Testing whether energies add for a sech-type well on the line

(a) A particle on the line has H = −d²/dx² + V with V = −6 sech²x − 20 sech⁴x (ħ²/2m = 1). E₀ is its lowest energy. The ground state has no node, so work among even states. Put y = sech²x ∈ (0, 1], so that y′ = −2y tanh x, tanh²x = 1 − y and V = −6y − 20y². Let e₁ and e₂ be the corresponding energies with V replaced by V₁ = −20y² and by V₂ = −6y. Prove or refute the claim E₀ ≥ e₁ + e₂.
(b) As in (a), with V = −10 sech²x − 20 sech⁴x (which becomes −10y − 20y²) and V₂ = −10y.
(c) As in (a), with V = −16 sech²x − 20 sech⁴x (which becomes −16y − 20y²) and V₂ = −16y.

Bounds are rounded outwards (lower ones down, upper ones up). Percentages and bounds on e₁ + e₂ come from the rounded numbers as printed.

(a) Adding the two Hamiltonians counts the kinetic energy twice, so the claim is not automatic. For real W(x), integrating ‖ψ′ + Wψ‖² by parts gives H = A†A + U, with A = d/dx + W and U = V + W′ − W². As A†A ≥ 0, H ≥ inf U, and a number lies under U if the difference can be written with no negative term.

For V₁. With W = (a + by) tanh x, U = −a² + (a² − 2ab + a − 2b)y + (2ab − b² + 3b − 20)y² + b²y³, and inf U is largest near a = 3.81 and b = 1.66. For W = (15/4 + 7y/4) tanh x,
  W′ = y/4 + 21y²/4 and W² = 225/16 − 15y/16 − 161y²/16 − 49y³/16
  U = −225/16 + 19y/16 − 75y²/16 + 49y³/16
  U + 233/16 = 1/2 + 19y/16 − 75y²/16 + 49y³/16 = (y − 7/8)²(4799/7680 + 49y/16) + (361/7680)(y − 103/152)² ≥ 0
so e₁ ≥ −233/16 > −14.57.

For V₂. With W = a tanh x, U = −a² + (a² + a − 6)y, and inf U is largest near a = 2.00. For W = 2 tanh x,
  W′ = 2y and W² = 4 − 4y
  U = −4
so e₂ ≥ −4.

For V. The state ψ = (sech x)^a has ⟨yⁿ⁺¹⟩/⟨yⁿ⟩ = 2(a + n)/(2a + 2n + 1), and kinetic energy a²/(2a + 1). So ⟨H⟩ = a²/(2a + 1) − 12a/(2a + 1) − 80a(a + 1)/((2a + 1)(2a + 3)), which has a minimum near a = 5.70, and a = 6 gives E₀ ≤ 36/13 − 72/13 − 224/13 = −20.

So E₀ ≤ −20.00 < −18.57 ≤ e₁ + e₂, and the claim is false. Numerically (uncertified) e₁ ≈ −14.517, e₂ ≈ −4.000 and E₀ ≈ −20.010, so the sum is off by 25% of the zero-point energy (5.99).

(b) For V₁. With W = ay tanh x, U = −2ay + (−a² + 3a − 20)y² + a²y³, and inf U is largest near a = 5.16. For W = (16y/3) tanh x,
  W′ = 16y² − 32y/3 and W² = 256y²/9 − 256y³/9
  U = −32y/3 − 292y²/9 + 256y³/9
  U + 379/25 = 379/25 − 32y/3 − 292y²/9 + 256y³/9 = (y − 9/10)²(842/45 + 256y/9) + (2/45)(y − 3/10)² ≥ 0
so e₁ ≥ −379/25 = −15.16.

For V₂. With W = a tanh x, U = −a² + (a² + a − 10)y, and inf U is largest near a = 2.70. For W = (27/10) tanh x,
  W′ = 27y/10 and W² = 729/100 − 729y/100
  U = −729/100 − y/100
  U + 73/10 = 1/100 − y/100 = (1/100)(1 − y) ≥ 0
so e₂ ≥ −73/10 = −7.3.

For V. The state ψ = (sech x)^a has ⟨yⁿ⁺¹⟩/⟨yⁿ⟩ = 2(a + n)/(2a + 2n + 1), and kinetic energy a²/(2a + 1). So ⟨H⟩ = a²/(2a + 1) − 20a/(2a + 1) − 80a(a + 1)/((2a + 1)(2a + 3)), which has a minimum near a = 6.04, and a = 6 gives E₀ ≤ 36/13 − 120/13 − 224/13 = −308/13 < −23.69.

So E₀ ≤ −23.69 < −22.46 ≤ e₁ + e₂, and the claim is false. Numerically (uncertified) e₁ ≈ −14.517, e₂ ≈ −7.298 and E₀ ≈ −23.695, so the sum is off by 30% of the zero-point energy (6.31).

(c) For V₁. With W = ay tanh x, U = −2ay + (−a² + 3a − 20)y² + a²y³, and inf U is largest near a = 5.16. For W = (11y/2) tanh x,
  W′ = 33y²/2 − 11y and W² = 121y²/4 − 121y³/4
  U = −11y − 135y²/4 + 121y³/4
  U + 61/4 = 61/4 − 11y − 135y²/4 + 121y³/4 = (y − 7/8)²(275/16 + 121y/4) + (1 − y)(533/256 − 2y) + 9/1024 ≥ 0
so e₁ ≥ −61/4 = −15.25.

For V₂. With W = a tanh x, U = −a² + (a² + a − 16)y, and inf U is largest near a = 3.53. For W = (88/25) tanh x,
  W′ = 88y/25 and W² = 7744/625 − 7744y/625
  U = −7744/625 − 56y/625
  U + 312/25 = 56/625 − 56y/625 = (56/625)(1 − y) ≥ 0
so e₂ ≥ −312/25 = −12.48.

For V. The state ψ = (sech x)^a has ⟨yⁿ⁺¹⟩/⟨yⁿ⟩ = 2(a + n)/(2a + 2n + 1), and kinetic energy a²/(2a + 1). So ⟨H⟩ = a²/(2a + 1) − 32a/(2a + 1) − 80a(a + 1)/((2a + 1)(2a + 3)), which has a minimum near a = 6.52, and a = 7 gives E₀ ≤ 49/15 − 224/15 − 896/51 = −497/17 < −29.23.

So E₀ ≤ −29.23 < −27.73 ≤ e₁ + e₂, and the claim is false. Numerically (uncertified) e₁ ≈ −14.517, e₂ ≈ −12.469 and E₀ ≈ −29.252, so the sum is off by 34% of the zero-point energy (6.75).